Necessary and sufficient conditions for the well e^(−r) + 10e^(−3r) to bind

In the continuum in three dimensions, H = −∇² − g v(r) (ħ = 1, mass ½), with v(r) = e^(−r) + 10e^(−3r). For angular momenta ℓ = 0, 1, 2, 3, 6, 7 and 15, bound the coupling at which the first bound state appears.

Bounds and their coefficients are rounded outwards (lower bounds down, sufficient couplings up). The table of lower bounds and the errors come from the printed numbers.

With t = ln r and λ = ℓ + ½, a sector binds exactly when some w(t), which stands for √r times the radial function, has ∫(w′² + λ²w²) dt < g∫q w² dt, where q = r²v. Hölder's inequality and the sharp Sobolev inequality on the line then require g^p I(p) ≥ C(2λ)^(2p−1), with I(p) = ∫q^p dt and C = p^p Γ(p)²/((p − 1)^(p−1) Γ(2p)) (Glaser–Martin–Grosse–Thirring). p = 1 is Bargmann's condition.

I(1) = ∫ [r e^(−r) + 10r e^(−3r)] dr = 1 + 10/9 = 19/9 ≈ 2.11111, so g ≥ 18λ/19
I(5/4) = ∫ r^(3/2) (e^(−r) + 10e^(−3r))^(5/4) dr ≈ 1.82872, so g ≥ 1.5909λ^(6/5)
I(3/2) = ∫ r²(e^(−r) + 10e^(−3r))^(3/2) dr ≈ 1.61524, so g ≥ 1.8550λ^(4/3)
I(2) = ∫ [r³e^(−2r) + 20r³e^(−4r) + 100r³e^(−6r)] dr = 3/8 + 15/32 + 25/54 = 1129/864 ≈ 1.30671, so g ≥ 2.0202λ^(3/2)
I(3) = ∫ [r⁵e^(−3r) + 30r⁵e^(−5r) + 300r⁵e^(−7r) + 1000r⁵e^(−9r)] dr = 40/243 + 144/625 + 36000/117649 + 40000/177147 ≈ 0.926805, so g ≥ 1.9805λ^(5/3)
I(4) = ∫ [r⁷e^(−4r) + 40r⁷e^(−6r) + 600r⁷e^(−8r) + 4000r⁷e^(−10r) + 10000r⁷e^(−12r)] dr = 315/4096 + 175/1458 + 23625/131072 + 126/625 + 21875/186624 ≈ 0.695990, so g ≥ 1.8786λ^(7/4)
I(6) = ∫ [r¹¹e^(−6r) + 60r¹¹e^(−8r) + 1500r¹¹e^(−10r) + 20000r¹¹e^(−12r) + 150000r¹¹e^(−14r) + 600000r¹¹e^(−16r) + 1000000r¹¹e^(−18r)] dr ≈ 0.427808, so g ≥ 1.7187λ^(11/6)
p → ∞ is Hardy's bound. q peaks at r ≈ 0.885, where dq/dr = −r(r − 2)e^(−r) − 10r(3r − 2)e^(−3r) vanishes, and q ≤ 0.87385 gives g ≥ 1.1443λ².

The resulting lower bounds on g are:
ℓ | p = 1 | 5/4 | 3/2 | 2 | 3 | 4 | 6 | ∞
0 | 0.473 | 0.692 | 0.7361 | 0.714 | 0.623 | 0.558 | 0.482 | 0.286
1 | 1.42 | 2.58 | 3.18 | 3.71 | 3.8927 | 3.819 | 3.61 | 2.57
2 | 2.36 | 4.77 | 6.29 | 7.98 | 9.12 | 9.337 | 9.22 | 7.15
3 | 3.31 | 7.15 | 9.85 | 13.2 | 15.9 | 16.82 | 17.086 | 14.0
6 | 6.15 | 15.0 | 22.5 | 33.4 | 44.8 | 49.7 | 53.15 | 48.3
7 | 7.10 | 17.8 | 27.2 | 41.4 | 56.9 | 63.8 | 69.1 | 64.3
15 | 14.6 | 42.6 | 71.6 | 123 | 190 | 227 | 261 | 274

As v never rises, the s wave also needs √g ∫√v dr ≥ π/2 (Calogero–Cohn), and ∫√v dr ≈ 3.18366 gives g ≥ 0.243. Martin's s-wave condition is g² ∫v dr ∫r²v dr ≥ 1. Here ∫v dr = 1 + 10/3 = 13/3 ≈ 4.33333 and ∫r²v dr = 2 + 20/27 = 74/27 ≈ 2.74074, so g ≥ 0.290.

Any trial w gives a sufficient coupling, the left side's integral over the right's. Calogero's has a kink at r = R, and the Sobolev optimizers are smooth.
ℓ = 0: √min(r/R, R/r) with R = 0.92 gives 1/1.1241, or 0.890. √sech(ln(r/0.92)) gives (3π/8)/1.58708, or 0.7424.
ℓ = 1: min(r/R, R/r)^(3/2) with R = 0.92 gives 3/0.52740, or 5.69. sech²(3 ln(r/0.93)/4) gives (24/5)/1.23090, or 3.8996.
ℓ = 2: min(r/R, R/r)^(5/2) with R = 0.89 gives 5/0.33501, or 14.93. sech³(5 ln(r/0.93)/6) gives (64/7)/0.977288, or 9.3554.
ℓ = 3: min(r/R, R/r)^(7/2) with R = 0.88 gives 7/0.24390, or 28.8. sech⁵(7 ln(r/0.92)/10) gives (512/33)/0.906810, or 17.1096.
ℓ = 6: min(r/R, R/r)^(13/2) with R = 0.88 gives 13/0.13346, or 97.5. sech⁸(13 ln(r/0.91)/16) gives (32768/935)/0.647240, or 54.147.
ℓ = 7: min(r/R, R/r)^(15/2) with R = 0.88 gives 15/0.11587, or 129.5. sech⁸(15 ln(r/0.9)/16) gives (98304/2431)/0.568144, or 71.18.
ℓ = 15: min(r/R, R/r)^(31/2) with R = 0.88 gives 31/0.056302, or 551. sech⁸(31 ln(r/0.89)/16) gives (1015808/12155)/0.283952, or 294.4.

A validated node count gives the true thresholds, and relative errors are measured from the middle of its interval. The table has them for the better upper bound and for the best finite p above. Its last columns share out the latter's loss, unless that is negligible, between the two inequalities, in the true state (uncertified).
ℓ | between | upper bound's error | p | its error | Hölder's share | Sobolev's
0 | 0.74042 and 0.74043 | 0.27% | 3/2 | 0.58% | 72% | 28%
1 | 3.89827 and 3.89828 | 0.034% | 3 | 0.14% | 83% | 17%
2 | 9.34892 and 9.34893 | 0.069% | 4 | 0.13% | 66% | 34%
3 | 17.10096 and 17.10097 | 0.050% | 6 | 0.088% | 64% | 36%
6 | 54.1330 and 54.1331 | 0.026% | 6 | 1.8% | 54% | 46%
7 | 71.061 and 71.062 | 0.17% | 6 | 2.8% | 54% | 46%
15 | 288.90 and 288.91 | 1.9% | 6 | 9.7% | 54% | 46%